Deep tunnelling of CD₃ in methacrylic acid

The CD₃ group of methacrylic acid (SMILES C=C(C)C(=O)O), with the dihedrals O(terminal)–C–C–C(also bonded to H and H) near 180° and O–C–O–H near 0°, turns about its C–C bond. In cm⁻¹, on 2π-periodic functions,

H = −2.78 d²/dφ² + V, V = 632(1 − cos 3φ)/2 − (1 − cos 6φ)/2.

V was fitted to MP2/def2-TZVP energies along a relaxed scan, and F = 2.78 comes from the reduced moment of inertia; the rounded numbers define H.

The ground state, of energy E₀, has period 2π/3. The lowest level whose state gains a phase exp(2πi/3) over that angle lies higher by δ. Bound δ without subtracting two energies. All claims are about this model, not about experiment.

Bounds on E₀, δ and the integrals M and R are rounded outwards (lower ones down, upper ones up), but the tabulated q± and ψ± to the nearest. Ratios, percentages and bounds on δ come from the printed numbers.

Put θ = 3φ, let ψ be the ground state, and write M = ∫ψ² dθ and R = ∫ψ⁻² dθ over one period. Write the other state as fψ, with f(θ + 2π) = exp(2πi/3)f(θ). Then δ = min 25.02∫ψ²|f′|²/∫ψ²|f|². Over any period f changes by √3|f|, so by Cauchy–Schwarz 3|f|² ≤ R∫ψ²|f′|², and δ ≥ 75.06/(MR). Since 4·1 < 632, V rises all the way from θ = 0 to π, and ψ falls. Now try f = 1 + (exp(2πi/3) − 1)t, with t(θ) = R⁻¹∫₀^θ ψ⁻². It has |f|² = 1 − 3t(1 − t), and ψ²t ≤ θ/R up to π, so ∫ψ²|f|² ≥ M − 3π²/R and δ ≤ 75.06/(MR − 3π²).

A rough E₀ is enough. With c = cos θ, exp(2.38c) has local energy 173.2767 − 256.4524c + 142.7233c² ≥ 58, which is Barta's lower bound. The state cos^10(θ/2) has ⟨c⟩ = 10/11 and energy 25.02·10²/76 + 632/22 − 21/(11·12) ≈ 32.92 + 28.73 − 0.16. So 58 ≤ E₀ ≤ 61.5.

Start at the barrier top with ψ = 1, ψ′ = 0, and follow ψ″ = qψ, q = (V − E₀)/25.02, into the well. By Sturm's comparison a larger q makes ψ larger. On 6 steps of 30°, use q₊ = (max V − 58)/25.02 or q₋ = (min V − 61.5)/25.02, with values of ψ± at each step's end:

θ | V | q₋ | q₊ | ψ₋ | ψ₊
180° to 150° | 632.0 to 589.4 | 21.10 | 22.94 | 5.59 | 6.18
150° to 120° | 589.4 to 473.3 | 16.46 | 21.24 | 49.3 | 69.9
120° to 90° | 473.3 to 315.0 | 10.13 | 16.60 | 296 | 628
90° to 60° | 315.0 to 157.3 | 3.827 | 10.27 | 1050 | 3810
60° to 30° | 157.3 to 42.1 | −0.7759 | 3.967 | 2050 | 13800
30° to 0° | 42.1 to 0.0 | −2.458 | −0.6361 | held | 27300

The first entries are cosh(4.593π/6) and cosh(4.790π/6). ψ₋ is held constant from the step on which it would turn down, since the true ψ keeps rising. Integrating exactly, M ≤ 2∫ψ₊² ≤ 5.53×10⁸ and R ≤ 2∫ψ₋⁻² ≤ 0.436, which already proves δ ≥ 3.11×10⁻⁷ cm⁻¹. The table refines the steps, and its starred rows use 61.096 ≤ E₀ ≤ 61.098, from 11 plane waves and a Schur complement.

steps | M | R | δ | upper/lower | time
6 | [7610000, 5.53×10⁸] | [0.417, 0.436] | [3.11×10⁻⁷, 2.37×10⁻⁵] | 76 | 2 ms
20 | [3.87×10⁷, 1.50×10⁸] | [0.4182, 0.4219] | [1.18×10⁻⁶, 4.64×10⁻⁶] | 3.9 | 2 ms
100 | [6.40×10⁷, 9.27×10⁷] | [0.4186, 0.4204] | [1.92×10⁻⁶, 2.81×10⁻⁶] | 1.46 | 8 ms
500 | [7.07×10⁷, 8.41×10⁷] | [0.4188, 0.4202] | [2.12×10⁻⁶, 2.54×10⁻⁶] | 1.20 | 40 ms
2500 | [7.21×10⁷, 8.24×10⁷] | [0.4188, 0.4202] | [2.16×10⁻⁶, 2.49×10⁻⁶] | 1.15 | 200 ms
2500* | [7.318×10⁷, 7.392×10⁷] | [0.419987, 0.420005] | [2.417×10⁻⁶, 2.443×10⁻⁶] | 1.011 | 200 ms
20000* | [7.3500×10⁷, 7.3597×10⁷] | [0.4199948, 0.4199976] | [2.4282×10⁻⁶, 2.4316×10⁻⁶] | 1.0014 | 1.4 s

At 2500 steps the rough E₀ accounts for 92% of ln(upper/lower). In the end E₀ is known to 0.002 cm⁻¹ and δ to 3.4×10⁻⁹, or 0.14% of itself; subtraction would need both levels to 11 digits (uncertified, it gives 2.4299×10⁻⁶). Half a tunnelling period of the CD₃ group in methacrylic acid is about 6.9×10⁻⁶ s. Mathieu's deep-well formula 150.12·√(2/π)·s^(3/4)·exp(−4√s), with s = 632/25.02 ≈ 25.2598 and the term −1(1 − cos 6φ)/2 ignored, gives 2.51×10⁻⁶, or 1.03 times the lower bound.

Gaps and ratios use the printed bounds unless stated. Intermediate decimals and uncertified values are each rounded from full precision. The final bounds are the row with 20000 steps, and the worked staircase is the first row.